Cutting a C₂₂H₁₆ hydrocarbon with four hexagons into fragments: lower bounds in the Hubbard model

The molecule is C₂₂H₁₆, with the SMILES c1ccc(-c2cc3ccccc3cc2-c2ccccc2)cc1. Its 22 carbons, numbered in that order, have one π orbital each, and the 25 bonds are 1–2–…–20, 21–22, 1–22, 4–21, 5–14, 7–12 and 15–20. The Hamiltonian is H = −t Σ hᵢⱼ + U Σ nᵢ↑nᵢ↓, where hᵢⱼ = Σσ (c†ᵢσ cⱼσ + h.c.) hops along a bond. Here t = 1 and U = 8, so energies are in units of t.

We bound E₀, the lowest energy of this finite lattice model with 22 π electrons, using interacting pieces of at most six atoms.

Bounds are rounded outwards (lower ones down, upper ones up, after a tiny safety margin that can shift even round values). Gaps and percentages come from the printed numbers.

From above, the best determinant found, which breaks spin symmetry with |n↑ − n↓| up to 0.94, gives −6.121 and a matrix-product state of bond dimension 300 gives E₀ ≤ −8.008, with a hopping energy of −15.3. For a lower bound, put xᵢ = nᵢ − 1 and qᵢ = xᵢ²/2. Since Σxᵢ = 0, the on-site terms equal 8Σqᵢ. If H is cut into pieces, E₀ is at least the sum of their lowest eigenvalues, each taken over all electron numbers N and spins S (Anderson's bound).

Start with the stars (an atom and its neighbours). Each term is shared equally among those of the 22 pieces that contain it. Like pieces share a row.

piece | how many | N, S | energy ≥
−(1/2)(h₁₂ + h₂₃) + (8/3)(q₁ + q₂ + q₃) | 8 | 3, 1/2 | −0.49876
−(1/2)(h₂₃ + h₃₄) + (8/3)(q₂ + q₃) + 2q₄ | 6 | 3, 1/2 | −0.52816
−(1/2)(h₃₄ + h₄₅ + h₄,₂₁) + (8/3)(q₃ + q₂₁) + 2(q₄ + q₅) | 4 | 4, 1 | −0.75453
−(1/2)(h₄₅ + h₅₆ + h₅,₁₄) + 2(q₄ + q₅ + q₁₄) + (8/3)q₆ | 2 | 4, 1 | −0.78437
−(1/2)(h₅₆ + h₆₇) + 2(q₅ + q₇) + (8/3)q₆ | 2 | 3, 1/2 | −0.55670

So E₀ ≥ −8×0.49876 − 6×0.52816 − 4×0.75453 − 2×0.78437 − 2×0.55670 = −12.85930. The pieces' ground states disagree: ⟨h₃₄⟩ is 0.80 in {3, 4, 5, 21} but 1.03 in {2, 3, 4} (the symmetry-averaged trial state has 0.63), and ⟨q₅⟩ is 0.049 in {5, 6, 7} but 0.115 in {4, 5, 6, 14} (the trial state has 0.048). Moving a little of a term to the piece where it contributes the higher energy raises the sum.

The next table tunes the shares, then adds a free-electron piece that spans the whole graph (its minimum is −Σ|one-electron levels|), and then lets overlapping pieces trade terms Sᵢ·Sⱼ, xᵢxⱼ and longer hops that cancel in the sum. A linking piece is a bond that those rings miss, with its neighbours if that makes at most six.

pieces | how many | atoms in each | equal | tuned | free piece | trades | gap/hopping energy | seconds
bonds | 25 | 2 | −22.77 | −22.61 | −20.54 | −20.54 | 82% | 2.4
stars | 22 | 3–4 | −12.86 | −10.16 | −10.16 | −10.05 | 13% | 4.9
connected triples | 34 | 3 | −14.02 | −11.70 | −11.70 | −11.67 | 24% | 5.3
hexagons with linking pieces | 6 | 6 | −10.61 | −9.24 | −9.24 | −9.12 | 7.3% | 22
connected sets of four | 53 | 4 | −13.49 | −9.63 | −9.63 | −9.32 | 8.6% | 36
bonds with all their neighbours | 25 | 4–6 | −12.18 | −9.22 | −9.22 | −8.98 | 6.4% | 48

For the bonds with all their neighbours, the three steps remove 71%, 0% and 6% of the equal shares' gap.

Here is a whole certificate on the bonds with all their neighbours, with the shares from the column “tuned” rounded. Copies are images under the symmetries of H. A piece's slack is its mean in the symmetry-averaged trial state less its bound.

piece | copies | N, S | energy ≥ | slack
−0.27h₁₂ − 0.46h₂₃ − 0.19h₃₄ + 0.41q₁ + 3.69q₂ + 3.2q₃ − 0.08q₄ | 4 | 4, 0 | −0.353 | 0.036
−0.51h₁₂ − 0.22h₁,₂₂ − 0.31h₂₃ + 3.59q₁ + 4.15q₂ + 0.5q₃ − 0.1q₂₂ | 4 | 4, 0 | −0.400 | 0.039
−0.23h₂₃ − 0.46h₃₄ − 0.2h₄₅ − 0.25h₄,₂₁ + 0.26q₂ + 3.68q₃ + 3.23q₄ − 0.04q₅ + 0.48q₂₁ | 4 | 4, 0 or 6, 0 | −0.410 | 0.057
−0.1(h₃₄ + h₄,₂₁) − 0.21h₄₅ − 0.12h₅₆ − 0.09h₅,₁₄ + 0.14(q₃ + q₂₁) + 1.51q₄ + 1.57q₅ + 0.22q₆ − 0.02q₁₄ | 2 | 6, 0 | −0.218 | 0.042
−0.21(h₄₅ + h₅,₁₄) − 0.44h₅₆ − 0.18h₆₇ + 0.16q₄ + 3.29q₅ + 3.09q₆ + 0.04q₇ + 0.15q₁₄ | 2 | 5, 1/2 | −0.376 | 0.066
−0.18(h₄₅ + h₁₄,₁₅) − 0.23(h₅₆ + h₁₃,₁₄) − 0.4h₅,₁₄ + 0.03(q₄ + q₁₅) + 3.11(q₅ + q₁₄) + 0.42(q₆ + q₁₃) | 1 | 6, 0 | −0.424 | 0.077
−0.21h₅₆ − 0.5h₆₇ − 0.28h₇₈ − 0.25h₇,₁₂ − 0.02q₅ + 3.64q₆ + 3.82q₇ + 0.43q₈ + 0.19q₁₂ | 2 | 5, 1/2 | −0.445 | 0.072
−0.32h₆₇ − 0.55h₇₈ − 0.25h₇,₁₂ − 0.29h₈₉ + 0.63q₆ + 4.05q₇ + 4.38q₈ + 0.33q₉ − 0.04q₁₂ | 2 | 5, 1/2 | −0.509 | 0.075
0.01(q₇ + q₁₂) | 1 | 2, 0 or 2, 1 | −0.001 | 0.002
−0.17h₇₈ − 0.44h₈₉ − 0.25h₉,₁₀ − 0.07q₇ + 2.97q₈ + 3.47q₉ + 0.34q₁₀ | 2 | 4, 0 | −0.332 | 0.036
−0.27(h₈₉ + h₁₀,₁₁) − 0.5h₉,₁₀ + 0.22(q₈ + q₁₁) + 3.86(q₉ + q₁₀) | 1 | 4, 0 | −0.400 | 0.039

So E₀ ≥ −4×0.353 − 4×0.400 − 4×0.410 − 2×0.218 − 2×0.376 − 0.424 − 2×0.445 − 2×0.509 − 0.001 − 2×0.332 − 0.400 = −9.237. The slacks of all copies add up to 1.228, which is this certificate's gap up to rounding, and 19% of that lies in the piece on {2, 3, 4, 5, 21} and its images. The best entry in the table of all the cuts gives −8.98 ≤ E₀ ≤ −8.008.